Masses 1, 1, 2 and 10 with charges 1, 2, 2 and 1 in a 3D trap, at coupling 0.2

In the 3D continuum (ħ = 1), with no exchange symmetry imposed,
H = p₁²/2 + p₂²/2 + p₃²/4 + p₄²/20 + r₁²/2 + r₂² + r₃² + r₄²/2 + 0.4/r₁₂ + 0.4/r₁₃ + 0.2/r₁₄ + 0.8/r₂₃ + 0.4/r₂₄ + 0.4/r₃₄.
Bound the lowest energy E.

Final and intermediate bounds are rounded outwards (lower ones down, upper ones up), with their coefficients rounded in the safe direction. Gaps come from the printed bounds.

1. No repulsion. Dropping the positive repulsion leaves independent oscillators, so E ≥ (3/2)(1 + √2 + 1 + √10/10) ≥ 5.595.

2. Tangents. By convexity in r², g/r ≥ 3g/(2d) − gr²/(2d³):
d = 1.7: 0.4/r₁₂ ≥ 0.3529 − 0.082r₁₂²/2
d = 1.6: 0.4/r₁₃ ≥ 0.375 − 0.098r₁₃²/2
d = 1.5: 0.2/r₁₄ ≥ 0.2 − 0.060r₁₄²/2
d = 1.5: 0.8/r₂₃ ≥ 0.8 − 0.238r₂₃²/2
d = 1.4: 0.4/r₂₄ ≥ 0.4285 − 0.146r₂₄²/2
d = 1.3: 0.4/r₃₄ ≥ 0.4615 − 0.183r₃₄²/2
The potential is then at least 2.6179 + Σ Kᵢⱼrᵢ·rⱼ/2, with K = [0.76, 0.082, 0.098, 0.06; 0.082, 1.534, 0.238, 0.146; 0.098, 0.238, 1.481, 0.183; 0.06, 0.146, 0.183, 0.611].

3. A sum of squares. For symmetric B and the mass matrix M, Σ ‖(∇ⱼ + (Br)ⱼ)ψ‖²/(2mⱼ) ≥ 0 says that the kinetic energy plus r·BM⁻¹Br/2 is at least (3/2)Σ Bᵢᵢ/mᵢ. B = [0.86, 0.04, 0.05, 0.05; 0.04, 1.22, 0.11, 0.09; 0.05, 0.11, 1.7, 0.16; 0.05, 0.09, 0.16, 2.37] leaves
K − BM⁻¹B = [0.0173, −0.0044, 0.0073, −0.00245; −0.0044, 0.03714, 0.00686, 0.00407; 0.0073, 0.00686, 0.01884, −0.00332; −0.00245, 0.00407, −0.00332, 0.02591],
which is diagonally dominant, hence nonnegative. Dropping it, E ≥ 2.6179 + (3/2)(0.86 + 1.22 + 1.7/2 + 2.37/10) ≥ 7.368.

4. A Gaussian trial state. In exp(−r·Cr/20), ⟨pᵢ²⟩ = 0.15Cᵢᵢ, and each Cartesian component has the covariance 5C⁻¹. A component of rᵢⱼ has the variance σ² = 5(C⁻¹ᵢᵢ + C⁻¹ⱼⱼ − 2C⁻¹ᵢⱼ), and ⟨1/rᵢⱼ⟩ = √(2/π)/σ. Take C = [8, 0, 1, 1; 0, 12, 1, 1; 1, 1, 16, 2; 1, 1, 2, 22], whose leading minors are 8, 96, 1516, 32728, with C⁻¹ = [4142, 34, −240, −168; 34, 2750, −160, −112; −240, −160, 2092, −172; −168, −112, −172, 1516]/32728.
Kinetic energy: 0.075(8 + 12 + 16/2 + 22/10) = 2.265
Trap: (15/2)(4142 + 2·2750 + 2·2092 + 1516)/32728 ≤ 3.5158
Repulsion: √(13091.2/π)·(0.4/√6824 + 0.4/√6714 + 0.2/√5994 + 0.8/√5162 + 0.4/√4490 + 0.4/√3952) ≤ 2.3094
So E ≤ 2.265 + 3.5158 + 2.3094 ≤ 8.091.

Result: 7.368 ≤ E ≤ 8.091. The gap is 29.0% of the trial energy's rise above step 1, 2.496.

Second case. With no exchange symmetry imposed,
H = p₁²/2 + p₂²/2 + p₃²/4 + p₄²/20 + r₁²/2 + r₂² + r₃² + r₄²/2 + 1/r₁₂ + 1/r₁₃ + 0.5/r₁₄ + 2/r₂₃ + 1/r₂₄ + 1/r₃₄.

1. No repulsion. As in the last case.

2. Tangents. By convexity in r², g/r ≥ 3g/(2d) − gr²/(2d³):
d = 2: 1/r₁₂ ≥ 0.75 − 0.125r₁₂²/2
d = 1.8: 1/r₁₃ ≥ 0.8333 − 0.172r₁₃²/2
d = 2: 0.5/r₁₄ ≥ 0.375 − 0.063r₁₄²/2
d = 1.7: 2/r₂₃ ≥ 1.7647 − 0.408r₂₃²/2
d = 1.6: 1/r₂₄ ≥ 0.9375 − 0.245r₂₄²/2
d = 1.5: 1/r₃₄ ≥ 1 − 0.297r₃₄²/2
The potential is then at least 5.6605 + Σ Kᵢⱼrᵢ·rⱼ/2, with K = [0.64, 0.125, 0.172, 0.063; 0.125, 1.222, 0.408, 0.245; 0.172, 0.408, 1.123, 0.297; 0.063, 0.245, 0.297, 0.395].

3. A sum of squares. B = [0.78, 0.06, 0.1, 0.04; 0.06, 1.08, 0.22, 0.17; 0.1, 0.22, 1.44, 0.29; 0.04, 0.17, 0.29, 1.76] leaves
K − BM⁻¹B = [0.02284, 0.00172, 0.00764, 0.00006; 0.00172, 0.02491, 0.00107, −0.00282; 0.00764, 0.00107, 0.01939, −0.00424; 0.00006, −0.00282, −0.00424, 0.01269],
which is diagonally dominant, hence nonnegative. Dropping it, E ≥ 5.6605 + (3/2)(0.78 + 1.08 + 1.44/2 + 1.76/10) ≥ 9.794.

4. A Gaussian trial state. Take C = [7, 1, 1, 1; 1, 10, 3, 2; 1, 3, 14, 3; 1, 2, 3, 15], whose leading minors are 7, 69, 899, 12671, with C⁻¹ = [1855, −143, −83, −88; −143, 1384, −260, −123; −83, −260, 1001, −160; −88, −123, −160, 899]/12671.
Kinetic energy: 0.075(7 + 10 + 14/2 + 15/10) = 1.9125
Trap: (15/2)(1855 + 2·1384 + 2·1001 + 899)/12671 ≤ 4.4535
Repulsion: √(5068.4/π)·(1/√3525 + 1/√3022 + 0.5/√2930 + 2/√2905 + 1/√2529 + 1/√2220) ≤ 4.9199
So E ≤ 1.9125 + 4.4535 + 4.9199 ≤ 11.286.

Result: 9.794 ≤ E ≤ 11.286. The gap is 26.2% of the trial energy's rise above step 1, 5.691.

Third case. With no exchange symmetry imposed,
H = p₁²/2 + p₂²/2 + p₃²/4 + p₄²/20 + r₁²/2 + r₂² + r₃² + r₄²/2 + 2/r₁₂ + 2/r₁₃ + 1/r₁₄ + 4/r₂₃ + 2/r₂₄ + 2/r₃₄.

1. No repulsion. Dropping the positive repulsion leaves independent oscillators, so E ≥ (3/2)(1 + √2 + 1 + √10/10) ≥ 5.59.

2. Tangents. By convexity in r², g/r ≥ 3g/(2d) − gr²/(2d³):
d = 2.1: 2/r₁₂ ≥ 1.428 − 0.216r₁₂²/2
d = 2: 2/r₁₃ ≥ 1.5 − 0.25r₁₃²/2
d = 2: 1/r₁₄ ≥ 0.75 − 0.125r₁₄²/2
d = 2: 4/r₂₃ ≥ 3 − 0.5r₂₃²/2
d = 2: 2/r₂₄ ≥ 1.5 − 0.25r₂₄²/2
d = 1.8: 2/r₃₄ ≥ 1.666 − 0.343r₃₄²/2
The potential is then at least 9.844 + Σ Kᵢⱼrᵢ·rⱼ/2, with K = [0.409, 0.216, 0.25, 0.125; 0.216, 1.034, 0.5, 0.25; 0.25, 0.5, 0.907, 0.343; 0.125, 0.25, 0.343, 0.282].

3. A sum of squares. B = [0.6, 0.12, 0.17, 0.1; 0.12, 0.98, 0.3, 0.17; 0.17, 0.3, 1.23, 0.37; 0.1, 0.17, 0.37, 1.24] leaves
K − BM⁻¹B = [0.01915, −0.0008, 0.00375, 0.00075; −0.0008, 0.01131, −0.00519, −0.00518; 0.00375, −0.00519, 0.01796, 0.00157; 0.00075, −0.00518, 0.00157, 0.02089],
which is diagonally dominant, hence nonnegative. Dropping it, E ≥ 9.844 + (3/2)(0.6 + 0.98 + 1.23/2 + 1.24/10) ≥ 13.32.

4. A Gaussian trial state. Take C = [6, 1, 1, 2; 1, 9, 4, 2; 1, 4, 12, 3; 2, 2, 3, 11], whose leading minors are 6, 53, 539, 5200, with C⁻¹ = [931, −61, −19, −153; −61, 691, −211, −57; −19, −211, 531, −103; −153, −57, −103, 539]/5200.
Kinetic energy: 0.075(6 + 9 + 12/2 + 11/10) ≤ 1.658
Trap: (15/2)(931 + 2·691 + 2·531 + 539)/5200 ≤ 5.646
Repulsion: √(2080/π)·(2/√1744 + 2/√1500 + 1/√1776 + 4/√1644 + 2/√1344 + 2/√1276) ≤ 8.555
So E ≤ 1.658 + 5.646 + 8.555 ≤ 15.86.

Result: 13.32 ≤ E ≤ 15.86. The gap is 24.7% of the trial energy's rise above step 1, 10.27.